Rydberg blockade on a 6-site fragment of the face-centred cubic lattice, at detuning Δ = 2

Among 6 atoms, the blockaded pairs are 1–2, 1–3, 1–4, 2–4, 2–6, 3–4, 3–6, 4–5, 4–6. No such pair may be doubly excited. In units of half the Rabi frequency, H = −Σ σˣᵢ − Δk on the allowed configurations, where k counts excited atoms and Δ = 2. Bound the lowest energy E₀.

Bounds, including those on Hψ/ψ, ⟨k⟩ and the cliques' levels, are rounded outwards (lower ones down, upper ones up). Widths come from the printed bounds.

Keeping the blockade only inside the cliques {1,2}, {3,4,6}, {5} enlarges the space, which can only lower the energy. Each clique is then a superatom whose drive grows as √size, with lowest level −(2 + √(4 + 4×3))/2 = −3, −(2 + √(4 + 4×2))/2 > −2.733 and −(2 + √(4 + 4×1))/2 > −2.415, so E₀ ≥ −3 − 2.733 − 2.415 = −8.148.

Off-diagonal elements are ≤ 0, so E₀ ≥ min Hψ/ψ for any ψ > 0 (Barta). The N(k) configurations with k excitations leave at most F(k) atoms free to be excited. Take ψ = 1.36ᵏ. Then Hψ/ψ (last column) is lowest for an excited set that leaves the most free:
k | N | such a set | its free atoms | F | −k/1.36 − 2k − 1.36F ≥
0 | 1 | {} | {1…6} | 6 | −8.16
1 | 6 | {5} | {1,2,3,6} | 4 | −8.18
2 | 6 | {1,5} | {6} | 1 | −6.84
3 | 2 | {1,5,6} | {} | 0 | −8.21
So this ψ gives E₀ ≥ −8.21. From above, ψ = 2.3ᵏ weights the rows by N×5.29ᵏ ≈ 1, 31.7, 168, 296. The unrounded weights give ⟨k⟩ ≥ 2.528, so E₀ ≤ −(2 + 2/2.3)⟨k⟩ ≤ −7.25.

Now let ψ be any function of k. Barta gives E₀ ≥ −7.58 if every ratio r(k) = ψ(k+1)/ψ(k) has F(k)r(k) ≤ 7.58 − 2k − k/r(k−1). Rounding each down:
  r(0) = 7.58/6 → 1.263
  r(1) = (7.58 − 2 − 1/1.263)/4 → 1.197
  r(2) = (7.58 − 4 − 2/1.197)/1 → 1.909
and finally 7.58 − 6 − 3/1.909 ≈ 0.0085 ≥ 0. This is a tridiagonal eigenproblem with squared off-diagonals (k+1)F(k) = 6, 8, 3. Rayleigh's upper bound replaces F(k) by its mean (k+1)N(k+1)/N(k), giving 6, 2²×6/6 ≈ 4.00, 3²×2/6 ≈ 3.00.

Or each excited atom brings its own factor:
atoms | neighbours | factor | true occupation ≈
5 | 5: {4} | 2.27 | 0.85
1, 2, 3, 6 | 1: {2,3,4} | 1.37 | 0.40
4 | 4: {1,2,3,5,6} | 0.17 | 0.0003
Of the 15 configurations, none is worse than the first of these three:
  {5} excited, {1,2,3,6} free: −2 − 1/2.27 − 4×1.37 ≥ −7.921
  none excited, all free: −4×1.37 − 0.17 − 2.27 ≥ −7.920
  {2,3,5} excited, none free: −6 − 2/1.37 − 1/2.27 ≥ −7.901
So E₀ ≥ −7.921, against −8.21 with one factor.

Barta's and Rayleigh's bounds, each optimized separately, with parameters counted after symmetry and widths relative to the 1.354793 that driving provably gains below −6:
  ψ(k), from the two tridiagonal eigenvalues (3 parameters): [−7.5760, −7.2674], 23%
  a factor per excited atom (3 parameters): [−7.9045, −7.3127], 44%
  × a function of k (5 parameters): [−7.5607, −7.3287], 17%
  × a factor per free atom (6 parameters): [−7.354795, −7.354793], <0.001%
  eigenvector (all 15 configurations): [−7.354794, −7.354793]

Eigenvectors also give E₀ ≥ −6.7507 at Δ = 1.75 and −7.9812 at 2.25. By concavity in Δ, the ground state's ⟨k⟩ lies between 4(7.354793 − 6.7507) = 2.416372 and 4(7.9812 − 7.354793) = 2.505628. So a measurement finds one of the 2 maximum independent sets with probability ≥ ⟨k⟩ − 2 ≥ 0.416372 (numerically 0.56).